Three-index conditions on a few orbitals: SbH₂⁻, (8e, 6o)

The model geometry is C2v, with these bond lengths in Å: each Sb–H 1.74. Angle: H1–Sb–H2 90°. H is the Coulomb Hamiltonian of 8 electrons in the 6 natural orbitals of a ¹A₁ CASSCF/def2-SVP (core potential on Sb) solution, with 9 inner orbitals (4 a₁, 1 a₂, 2 b₁, 2 b₂) kept full. This finite model is defined by its integrals in double precision, and its lower bounds say nothing about the continuum.

Orbitals (C2v labels; main atomic weights):
1 (b₁): Sb 5pπ
2 (a₁): on Sb; Sb 5s 85%, H 1s 8%
3 (a₁): σ(Sb–H); Sb 5p 54%, H 1s 45%
4 (b₂): σ(Sb–H); H 1s 59%, Sb 5p 40%
5 (b₂): σ*(Sb–H); Sb 5p 59%, H 1s 40%
6 (a₁): σ*(Sb–H); H 1s 45%, Sb 5p 40%

The determinant Φ with occupations |222200⟩ lies at −240.3944 hartree. E is H's lowest singlet eigenvalue, in millihartree (mEh) from there, and −E will be called the correlation energy. On which orbitals must T1 and T2′ be imposed to mend the DQG lower bound?

Energy bounds are rounded outwards (lower ones down, upper ones up). The gaps and percentages that follow come from the printed numbers.

⟨H⟩ is linear in the one- and two-electron density matrices (the moments), so its minimum under conditions that every state obeys is a lower bound, here certified in interval arithmetic. The minimizing moments are called the optimum. With annihilators a, occupations n = a†a and their total N, ⟨B†B⟩ ≥ 0 for any linear combination B of monomials aa (D), a†a† (Q) or a†a (G). For aaa (T1) or a†aa (T2), the three-electron terms cancel in ⟨B†B + BB†⟩ ≥ 0. T2′ is ⟨B†B + CC†⟩ ≥ 0, where C is of type a†aa and B adds single annihilators to it. The moments are spin-invariant, and obey the sum rules ⟨X(N − 8)⟩ = ⟨XS_z⟩ = 0 for X = 1 or a†a.

Full CI (37 ¹A₁ functions) gives a state Ψ with the leading weights |222200⟩ 0.965, |221111⟩ 0.015, |222020⟩ 0.0064, |222002⟩ 0.0041, |220202⟩ 0.0038, |220220⟩ 0.0035 and occupations 1.999, 1.997, 1.969, 1.964, 0.038, 0.033. Ψ proves E ≤ −35.4553 and is numerically exact, so a lower bound's gap to that is its own slack. DQG gives E ≥ −36.283 in 0.04 s, a gap of 0.8277 mEh, or 2.3% of the correlation energy.

Restricted to k orbitals, T1 and T2′ are matrices with one row for each operator, or k(2k² − k + 1) spin-adapted rows. The DQG optimum, with (uncertified) occupations 1.999, 1.997, 1.969, 1.963, 0.040, 0.032, violates them by over 10⁻⁵ on 4 of the 15 pairs, 17 of the 20 triples and 15 of the 15 quadruples of orbitals. An eigenvalue is the least value of a condition's mean square over B with coefficients of norm 1. Each line below adds the conditions on one of the most violated sets to DQG, or on all sets of a size at once, as separate matrices.
orbitals | rows | lowest eigenvalue | E ≥ | DQG gap closed
{5,6} | 14 | −0.00050 | −36.243 | 4.8%
{3,4} | 14 | −0.00018 | −36.277 | 0.7%
{3,4,5} | 48 | −0.0011 | −36.168 | 14%
{3,4,6} | 48 | −0.00096 | −36.176 | 13%
{3,5,6} | 48 | −0.00089 | −36.196 | 11%
{3,4,5,6} | 116 | −0.0024 | −36.007 | 33%
{2,4,5,6} | 116 | −0.0016 | −36.028 | 31%
{2,3,4,6} | 116 | −0.0013 | −36.055 | 28%
{2,3,4,5} | 116 | −0.0013 | −36.002 | 34%
all pairs | 210 | – | −36.227 | 6.8%
all triples | 960 | – | −36.065 | 26%
all quadruples | 1740 | – | −35.783 | 60%

Now grow the best of those quadruples, 2 [on Sb], 3, 4 [σ(Sb–H)] and 5 [σ*(Sb–H)], by adding each time the orbital that exposes the lowest eigenvalue. The DQG optimum violates T2′ on the set. Take B₁ = a†₄↓a₅↑a₃↑ and B₂ = a†₃↓a₅↑a₄↑ (braces are anticommutators).
rounded mean of | Ψ | DQG
{B₁†, B₁} = n₃↑(1−n₄↓)n₅↑ + (1−n₃↑)n₄↓(1−n₅↑) = n₄↓ − n₃↑n₄↓ + n₃↑n₅↑ − n₄↓n₅↑ | 0.0103 | 0.0119
{B₂†, B₂} = (1−n₃↓)n₄↑n₅↑ + n₃↓(1−n₄↑)(1−n₅↑) | 0.0077 | 0.0049
{B₁†, B₂} = −[n₅↑ + (1−n₅↑)]a†₃↑a†₃↓a₄↓a₄↑ = −a†₃↑a†₃↓a₄↓a₄↑ | −0.0086 | −0.0084
In the last column the cross term's size exceeds the Cauchy–Schwarz limit √(0.0119×0.0049) = 0.0076. For B = B₁ + 2B₂, ⟨B†B + BB†⟩ = 0.0119 + 4×0.0049 − 4×0.0084 = −0.0021, against 0.0067 in Ψ. With 116 rows on {2,3,4,5} (0.07 s), E ≥ −36.002: 34% of the DQG gap is closed.

Adding orbital 1 or 6 would expose an eigenvalue of −0.00018 or −0.0015, so 6 [σ*(Sb–H)] is next. The previous optimum violates T1 on the enlarged set. Take B₁ = a₄↑a₃↓a₂↑, B₂ = a₄↓a₃↑a₂↑, B₃ = a₆↓a₅↑a₂↑ and B₄ = a₆↑a₅↓a₂↑.
rounded mean of | Ψ | optimum
{B₁†, B₁} = n₂↑n₃↓n₄↑ + (1−n₂↑)(1−n₃↓)(1−n₄↑) = 1 − n₂↑ − n₃↓ − n₄↑ + n₂↑n₃↓ + n₂↑n₄↑ + n₃↓n₄↑ | 0.97323 | 0.97321
{B₂†, B₂} = n₂↑n₃↑n₄↓ + (1−n₂↑)(1−n₃↑)(1−n₄↓) | 0.97299 | 0.97289
{B₃†, B₃} = n₂↑n₅↑n₆↓ + (1−n₂↑)(1−n₅↑)(1−n₆↓) | 0.00776 | 0.00809
{B₄†, B₄} = n₂↑n₅↓n₆↑ + (1−n₂↑)(1−n₅↓)(1−n₆↑) | 0.00775 | 0.00799
{B₁†, B₂} = [n₂↑ + (1−n₂↑)]a†₃↓a†₄↑a₄↓a₃↑ = a†₃↓a†₄↑a₄↓a₃↑ | −0.00742 | −0.00667
{B₁†, B₃} = [n₂↑ + (1−n₂↑)]a†₃↓a†₄↑a₆↓a₅↑ = a†₃↓a†₄↑a₆↓a₅↑ | 0.05876 | 0.05718
{B₁†, B₄} = [n₂↑ + (1−n₂↑)]a†₃↓a†₄↑a₆↑a₅↓ = a†₃↓a†₄↑a₆↑a₅↓ | −0.06300 | −0.06242
{B₂†, B₃} = [n₂↑ + (1−n₂↑)]a†₃↑a†₄↓a₆↓a₅↑ = a†₃↑a†₄↓a₆↓a₅↑ | −0.06300 | −0.06242
{B₂†, B₄} = [n₂↑ + (1−n₂↑)]a†₃↑a†₄↓a₆↑a₅↓ = a†₃↑a†₄↓a₆↑a₅↓ | 0.05876 | 0.05718
{B₃†, B₄} = [n₂↑ + (1−n₂↑)]a†₅↑a†₆↓a₆↑a₅↓ = a†₅↑a†₆↓a₆↑a₅↓ | −0.00745 | −0.00635
For B = B₁ − B₂ − 8B₃ + 8B₄, the last column gives ⟨B†B + BB†⟩ = 0.97321 + 0.97289 + 64×0.00809 + 64×0.00799 + 2×0.00667 − 16×0.05718 − 16×0.06242 − 16×0.06242 − 16×0.05718 + 128×0.00635 = −0.02584, against 0.01098 in Ψ.
The previous optimum violates T2′ on the enlarged set. Take B₁ = a†₅↓a₆↑a₄↑ and B₂ = a†₅↓a₅↑a₃↑.
rounded mean of | Ψ | optimum
{B₁†, B₁} = n₄↑(1−n₅↓)n₆↑ + (1−n₄↑)n₅↓(1−n₆↑) = n₅↓ − n₄↑n₅↓ + n₄↑n₆↑ − n₅↓n₆↑ | 0.01080 | 0.01134
{B₂†, B₂} = n₃↑n₅↑(1−n₅↓) + (1−n₃↑)(1−n₅↑)n₅↓ | 0.00696 | 0.00570
{B₁†, B₂} = [(1−n₅↓) + n₅↓]a†₄↑a†₆↑a₅↑a₃↑ = a†₄↑a†₆↑a₅↑a₃↑ | −0.00837 | −0.00832
In the last column the cross term's size exceeds the Cauchy–Schwarz limit √(0.01134×0.00570) = 0.00804. For B = 2B₁ + 3B₂, ⟨B†B + BB†⟩ = 4×0.01134 + 9×0.00570 − 12×0.00832 = −0.00318, against 0.00540 in Ψ. With 230 rows on {2,3,4,5,6} (0.2 s), E ≥ −35.5356: 90% of the DQG gap is closed.

Orbital 1 [Sb 5pπ] comes last. The previous optimum violates T1 on the enlarged set. Take B₁ = a₄↑a₃↓a₁↑, B₂ = a₄↓a₃↑a₁↑, B₃ = a₆↑a₅↓a₁↑ and B₄ = a₆↓a₅↑a₁↑.
rounded mean of | Ψ | optimum
{B₁†, B₁} = n₁↑n₃↓n₄↑ + (1−n₁↑)(1−n₃↓)(1−n₄↑) = 1 − n₁↑ − n₃↓ − n₄↑ + n₁↑n₃↓ + n₁↑n₄↑ + n₃↓n₄↑ | 0.97379 | 0.97379
{B₂†, B₂} = n₁↑n₃↑n₄↓ + (1−n₁↑)(1−n₃↑)(1−n₄↓) | 0.97379 | 0.97379
{B₃†, B₃} = n₁↑n₅↓n₆↑ + (1−n₁↑)(1−n₅↓)(1−n₆↑) | 0.00777 | 0.00755
{B₄†, B₄} = n₁↑n₅↑n₆↓ + (1−n₁↑)(1−n₅↑)(1−n₆↓) | 0.00777 | 0.00755
{B₁†, B₂} = [n₁↑ + (1−n₁↑)]a†₃↓a†₄↑a₄↓a₃↑ = a†₃↓a†₄↑a₄↓a₃↑ | −0.00742 | −0.00739
{B₁†, B₃} = [n₁↑ + (1−n₁↑)]a†₃↓a†₄↑a₆↑a₅↓ = a†₃↓a†₄↑a₆↑a₅↓ | −0.06300 | −0.06278
{B₁†, B₄} = [n₁↑ + (1−n₁↑)]a†₃↓a†₄↑a₆↓a₅↑ = a†₃↓a†₄↑a₆↓a₅↑ | 0.05876 | 0.05853
{B₂†, B₃} = [n₁↑ + (1−n₁↑)]a†₃↑a†₄↓a₆↑a₅↓ = a†₃↑a†₄↓a₆↑a₅↓ | 0.05876 | 0.05853
{B₂†, B₄} = [n₁↑ + (1−n₁↑)]a†₃↑a†₄↓a₆↓a₅↑ = a†₃↑a†₄↓a₆↓a₅↑ | −0.06300 | −0.06278
{B₃†, B₄} = [n₁↑ + (1−n₁↑)]a†₅↓a†₆↑a₆↓a₅↑ = a†₅↓a†₆↑a₆↓a₅↑ | −0.00745 | −0.00728
For B = B₁ − B₂ + 8B₃ − 8B₄, the last column gives ⟨B†B + BB†⟩ = 0.97379 + 0.97379 + 64×0.00755 + 64×0.00755 + 2×0.00739 − 16×0.06278 − 16×0.05853 − 16×0.05853 − 16×0.06278 + 128×0.00728 = −0.02132, against 0.01426 in Ψ.
The previous optimum violates T2′ on the enlarged set. Take B₁ = a†₆↓a₃↑a₁↑, B₂ = a†₅↓a₄↑a₁↑, B₃ = a†₄↓a₅↑a₁↑ and B₄ = a†₁↓a₆↑a₃↑, with {B₂†, B₄} = {B₃†, B₄} = 0.
rounded mean of | Ψ | optimum
{B₁†, B₁} = n₁↑n₃↑(1−n₆↓) + (1−n₁↑)(1−n₃↑)n₆↓ = n₆↓ + n₁↑n₃↑ − n₁↑n₆↓ − n₃↑n₆↓ | 0.97651 | 0.97659
{B₂†, B₂} = n₁↑n₄↑(1−n₅↓) + (1−n₁↑)(1−n₄↑)n₅↓ | 0.97321 | 0.97338
{B₃†, B₃} = n₁↑(1−n₄↓)n₅↑ + (1−n₁↑)n₄↓(1−n₅↑) | 0.01097 | 0.01065
{B₄†, B₄} = (1−n₁↓)n₃↑n₆↑ + n₁↓(1−n₃↑)(1−n₆↑) | 0.00791 | 0.00789
{B₁†, B₂} = −[n₁↑ + (1−n₁↑)]a†₃↑a†₅↓a₆↓a₄↑ = −a†₃↑a†₅↓a₆↓a₄↑ | 0.00897 | 0.00895
{B₁†, B₃} = −[n₁↑ + (1−n₁↑)]a†₃↑a†₄↓a₆↓a₅↑ = −a†₃↑a†₄↓a₆↓a₅↑ | 0.06300 | 0.06278
{B₁†, B₄} = [n₃↑ + (1−n₃↑)]a†₁↑a†₁↓a₆↓a₆↑ = a†₁↑a†₁↓a₆↓a₆↑ | −0.01716 | −0.01927
{B₂†, B₃} = −[n₁↑ + (1−n₁↑)]a†₄↑a†₄↓a₅↓a₅↑ = −a†₄↑a†₄↓a₅↓a₅↑ | 0.07964 | 0.08004
For B = 3B₁ + 4B₂ − 47B₃ + 8B₄, the last column gives ⟨B†B + BB†⟩ = 9×0.97659 + 16×0.97338 + 2209×0.01065 + 64×0.00789 + 24×0.00895 − 282×0.06278 − 48×0.01927 − 376×0.08004 = −0.11496, against 0.77988 in Ψ. With 402 rows on {1,2,3,4,5,6} (0.2 s), E ≥ −35.4578: 99.7% of the DQG gap is closed, and 0.0025 mEh (0.0071% of the correlation energy) is left.

Leaving one orbital out loses part of the full gain, from DQG to T1 and T2′ on all orbitals:
orbital | occupation in Ψ | E ≥ | share of the full gain lost
1 [Sb 5pπ] | 1.999 | −35.5356 | 9.4%
2 [on Sb] | 1.997 | −35.954 | 60%
3 [σ(Sb–H)] | 1.969 | −35.989 | 64%
4 [σ(Sb–H)] | 1.964 | −36.024 | 69%
5 [σ*(Sb–H)] | 0.038 | −36.030 | 69%
6 [σ*(Sb–H)] | 0.033 | −35.976 | 63%

So 5 of the 6 orbitals, with 57% of the rows, bring 91% of what all 6 gain.